Ground-state phase diagram of the hard-core lattice gas on the cubic lattice of linked octahedra

The infinite cubic lattice of linked octahedra consists of the integer points (x, y, z) with exactly two coordinates divisible by 3, with metric R² = x² + y² + z². Each site has an occupation n = 0 or 1, and H = Σ V nᵢnⱼ − Σ μ nᵢ, counting each pair once, with couplings labelled by symmetry class. No two particles may form a pair of class 1.

class | R² | example | pairs per site
1 | 1 | (1,0,0) to (2,0,0) | 1/2
2 | 2 | (1,0,0) to (0,1,0) | 2
3 | 4 | (−1,0,0) to (1,0,0) | 1/2

Bound the ground-state energy per site, E₀, for all real V₂, V₃ and μ.

With spatial averages θ = ⟨n⟩ and P = ⟨nᵢnⱼ⟩, the energy per site is E = −μθ + 2V₂P₂ + (1/2)V₃P₃. An inequality that holds in every state of a small cluster can be averaged over all the cluster's symmetry images. That makes it a linear constraint on these moments in any configuration, periodic or not. Below, a, b, c, … are the values on a cluster's sites, in order, and brackets give the classes of their pairs.

On the pair a (−1,0,0), b (1,0,0) [in class 3], L₁ = ⟨a(1−b)⟩ = θ − P₃ ≥ 0.
On (1,0,0), (2,0,0) [excluded], L₂ = ⟨(1−a)(1−b)⟩ = 1 − 2θ ≥ 0.
On the right triangle a (−1,0,0), b (1,0,0), c (0,1,0) [ac, bc in class 2; ab in 3], the integer N = a+b−c has ⟨N⟩ = θ and ⟨N²⟩ = 3θ − 4P₂ + 2P₃, so N(N−1) ≥ 0 gives L₃ = θ − 2P₂ + P₃ ≥ 0.
On (1,0,0), (0,1,0), (0,0,1) [all pairs in class 2], (a+b+c−1)(a+b+c−2) ≥ 0 gives L₄ = 1 − 3θ + 3P₂ ≥ 0.
On the regular octahedron a (0,0,−1), b (0,−1,0), c (−1,0,0), d (1,0,0), e (0,1,0), f (0,0,1) [ab, ac, ad, ae, bc, bd, bf, ce, cf, de, df, ef in 2; af, be, cd in 3], N = a+b+c+d+e+f has ⟨N⟩ = 6θ and ⟨N²⟩ = 6θ + 24P₂ + 6P₃, so (N−2)(N−3) ≥ 0 gives L₅ = 1 − 4θ + 4P₂ + P₃ ≥ 0.
On the sites of L₅, N = a+b+c+d+e+f has ⟨N⟩ = 6θ and ⟨N²⟩ = 6θ + 24P₂ + 6P₃, so (N−1)(N−2) ≥ 0 gives L₆ = 1 − 6θ + 12P₂ + 3P₃ ≥ 0.

These, with the obvious P₂ ≥ 0 and P₃ ≥ 0, enclose a polytope with 8 vertices. As E is linear, its least value at a vertex bounds E₀ from below.

vertex | k with Lₖ = 0 | θ | P₂ | P₃ | E
I | 2, 3, 5 | 1/2 | 1/4 | 0 | (V₂ − μ)/2
II | 5, 6 | 1/3 | 1/12 | 0 | (V₂ − 2μ)/6
III | 6 | 1/6 | 0 | 0 | −μ/6
IV | 1, 3 | 0 | 0 | 0 | 0
V | 1, 2, 3 | 1/2 | 1/2 | 1/2 | (4V₂ + V₃ − 2μ)/4
VI | 1, 2, 4 | 1/2 | 1/6 | 1/2 | (4V₂ + 3V₃ − 6μ)/12
VII | 2, 4, 5 | 1/2 | 1/6 | 1/3 | (2V₂ + V₃ − 3μ)/6
VIII | 1, 4, 5, 6 | 1/3 | 0 | 1/3 | (V₃ − 2μ)/6

Periodic structures realize these:
I: particles only where x + y − z ≡ 2 mod 3 (6-site cell, space group R3m).
II: particles only where y − z ≡ 2 mod 3 (6-site cell, space group Amm2).
III: particles only where z ≡ 2 mod 3 (6-site cell, space group P4mm).
IV: the empty lattice.
V: particles only where x + y + z ≡ 0 mod 2 (12-site cell, space group Fm-3m).
VI: particles only where 3x + y + z ≡ 0, 1, 5 mod 6 (12-site cell, space group I4/mmm).
VII: particles only at (0,0,−1), (2,0,0), (0,1,0), (0,0,1), (1,0,3), (0,1,3), with periods (3,3,0), (3,0,3), (0,3,3) (12-site cell, space group I4cm).
VIII: particles only at (0,−1,0), (2,0,0), (0,1,0), (1,0,3), with periods (3,3,0), (3,0,3), (0,3,3) (12-site cell, space group I4/mcm).

As all 8 are realized, the bound is always exact. A realized vertex is a ground state wherever no adjacent vertex (in brackets) is lower, for example:
II: 2V₂ ≥ μ (I), μ ≥ V₂ (III), V₃ ≥ V₂ (VIII).
III: V₂ ≥ μ (II), μ ≥ 0 (IV), V₃ ≥ μ (VIII).
IV: V₂ ≥ μ (I), μ ≤ 0 (III), 4V₂ + V₃ ≥ 2μ (V), V₃ ≥ 2μ (VIII).
V: 2V₂ + V₃ ≤ 0 (I), 2μ ≥ 4V₂ + V₃ (IV), V₂ ≤ 0 (VI).
VI: V₂ ≥ 0 (V), V₃ ≤ 0 (VII), 2μ ≥ 4V₂ + V₃ (VIII).
VII: V₂ ≥ V₃ (I), V₃ ≥ 0 (VI), μ ≥ 2V₂ (VIII).
VIII: V₂ ≥ V₃ (II), μ ≥ V₃ (III), 2μ ≥ V₃ (IV), 4V₂ + V₃ ≥ 2μ (VI), 2V₂ ≥ μ (VII).

The last table starts from the box in which each moment has its own range, and admits the Lₖ by cluster size. It counts the region's vertices and those that a structure realizes. The searches whose results were kept took under 0.01 s, with candidate clusters and inequalities already listed.

inequalities | vertices | realized | relative volume
none | 8 | 1 | 45.5
up to 2 sites | 6 | 1 | 5.68
up to 3 sites | 7 | 5 | 1.14
up to 6 sites | 8 | 8 | 1.00